An angle-dependent inverse-square term in two dimensions

(a) In polar coordinates in two dimensions, let K = −∇² − 4/r + V(θ)/r² with V = 1 + (1/10) cos 2θ + cos 3θ (ħ²/2m = 1). Decide whether K is bounded below among states odd in θ, and if so enclose its lowest energy E₀ there.
(b) As in (a), with V = 1 + (1/2) cos 2θ + cos 3θ.

Bounds are rounded outwards (lower ones down, upper ones up). Gaps and percentages come from the rounded numbers as printed.

(a) Let Λ be the lowest level among states odd in θ of the angular operator H = −d²/dθ² + V. The radial problem has Λ/r², so by Hardy's inequality K is bounded below in this sector if Λ > 0, and not if Λ < 0. Writing ψ = f(θ) sin θ turns H into −Δ + V on f, where Δf = f″ + 2f′ cot θ, with weight sin²θ, and V gains the constant 1. With c = cos θ ∈ [−1, 1] and the constant 1 included, V = 4c³ + c²/5 − 3c + 19/10.

For real W(θ), integrating ‖f′ + Wf‖² by parts gives H = A†A + U, with A = d/dθ + W and U = V + div W − W², where div W = W′ + 2W cot θ. As A†A ≥ 0, Λ ≥ inf U, and a number lies under U if the difference can be written with no negative term. With W = (bc² + a) sin θ, U = b²c⁶ + (2ab − b²)c⁴ + (5b + 4)c³ + (a² − 2ab + 1/5)c² + (3a − 2b − 3)c + 19/10 − a², and inf U is largest near a = 0.373 and b = −0.823. For W = (2/5 − 4c²/5) sin θ,
  div W = 14c/5 − 4c³ and W² = −16c⁶/25 + 32c⁴/25 − 4c²/5 + 4/25
  U = 16c⁶/25 − 32c⁴/25 + c² − c/5 + 87/50
  U − 43/25 = 16c⁶/25 − 32c⁴/25 + c² − c/5 + 1/50 = (c − 1/10)²[(16/25)(c² + c/10 − 11/10)² + (88/625)(c − 2/5)² + 2578/15625] + (811/78125 − 397c/78125) ≥ 0
so Λ ≥ 43/25 = 1.72.

Take f = 1 + c/3, so that f′ = −(1/3) sin θ. Averaging over the normalized measure, ⟨cⁿ⁺²⟩/⟨cⁿ⟩ = (n + 1)/(n + 4) and odd moments vanish, so ⟨c²⟩ = 1/4 and ⟨c⁴⟩ = 1/8. Then
  norm = ⟨c²/9 + 2c/3 + 1⟩ = 1/36 + 1 = 37/36
  kinetic = ⟨−c²/9 + 1/9⟩ = −1/36 + 1/9 = 1/12
  potential = ⟨4c⁵/9 + 121c⁴/45 + 19c³/5 − 143c²/90 − 26c/15 + 19/10⟩ = 121/360 − 143/360 + 19/10 = 331/180
and Λ ≤ (1/12 + 331/180)/(37/36) = 346/185 < 1.8703.

So K is bounded below in this sector. Its Friedrichs extension has E₀ = −16/(1 + 2√Λ)², which increases with Λ: E₀ ≥ −16/(1 + 2√(43/25))² > −1.2190 and E₀ ≤ −16/(1 + 2√(346/185))² < −1.1468.

So −1.2190 ≤ E₀ ≤ −1.1468, a gap of 6.3% of the binding energy. Numerically (uncertified) E₀ ≈ −1.15467. On the same scale the lower bound misses it by 5.6%, and the upper by 0.68%.

(b) With c = cos θ ∈ [−1, 1] and the constant 1 included, V = 4c³ + c² − 3c + 3/2.

With W = (bc² + a) sin θ, U = b²c⁶ + (2ab − b²)c⁴ + (5b + 4)c³ + (a² − 2ab + 1)c² + (3a − 2b − 3)c + 3/2 − a², and inf U is largest near a = 0.267 and b = −0.960. For W = (1/3 − c²) sin θ,
  div W = 3c − 5c³ and W² = −c⁶ + 5c⁴/3 − 7c²/9 + 1/9
  U = c⁶ − 5c⁴/3 − c³ + 16c²/9 + 25/18
  U − 25/18 = c⁶ − 5c⁴/3 − c³ + 16c²/9 = c²(1 − c)[(1 − c)[(c + 1)² + 1/3] + 1/3] + c²/9 ≥ 0
so Λ ≥ 25/18 > 1.388.

Take f = 1 + c/3, so that f′ = −(1/3) sin θ. Averaging over the normalized measure, ⟨cⁿ⁺²⟩/⟨cⁿ⟩ = (n + 1)/(n + 4) and odd moments vanish, so ⟨c²⟩ = 1/4 and ⟨c⁴⟩ = 1/8. Then
  norm = ⟨c²/9 + 2c/3 + 1⟩ = 1/36 + 1 = 37/36
  kinetic = ⟨−c²/9 + 1/9⟩ = −1/36 + 1/9 = 1/12
  potential = ⟨4c⁵/9 + 25c⁴/9 + 13c³/3 − 5c²/6 − 2c + 3/2⟩ = 25/72 − 5/24 + 3/2 = 59/36
and Λ ≤ (1/12 + 59/36)/(37/36) = 62/37 < 1.676.

So K is bounded below in this sector. Its Friedrichs extension has E₀ = −16/(1 + 2√Λ)², which increases with Λ: E₀ ≥ −16/(1 + 2√(25/18))² = −16/(1 + 5√2/3)² > −1.420 and E₀ ≤ −16/(1 + 2√(62/37))² < −1.242.

So −1.420 ≤ E₀ ≤ −1.242, a gap of 14% of the binding energy. Numerically (uncertified) E₀ ≈ −1.2567. On the same scale the lower bound misses it by 13%, and the upper by 1.2%.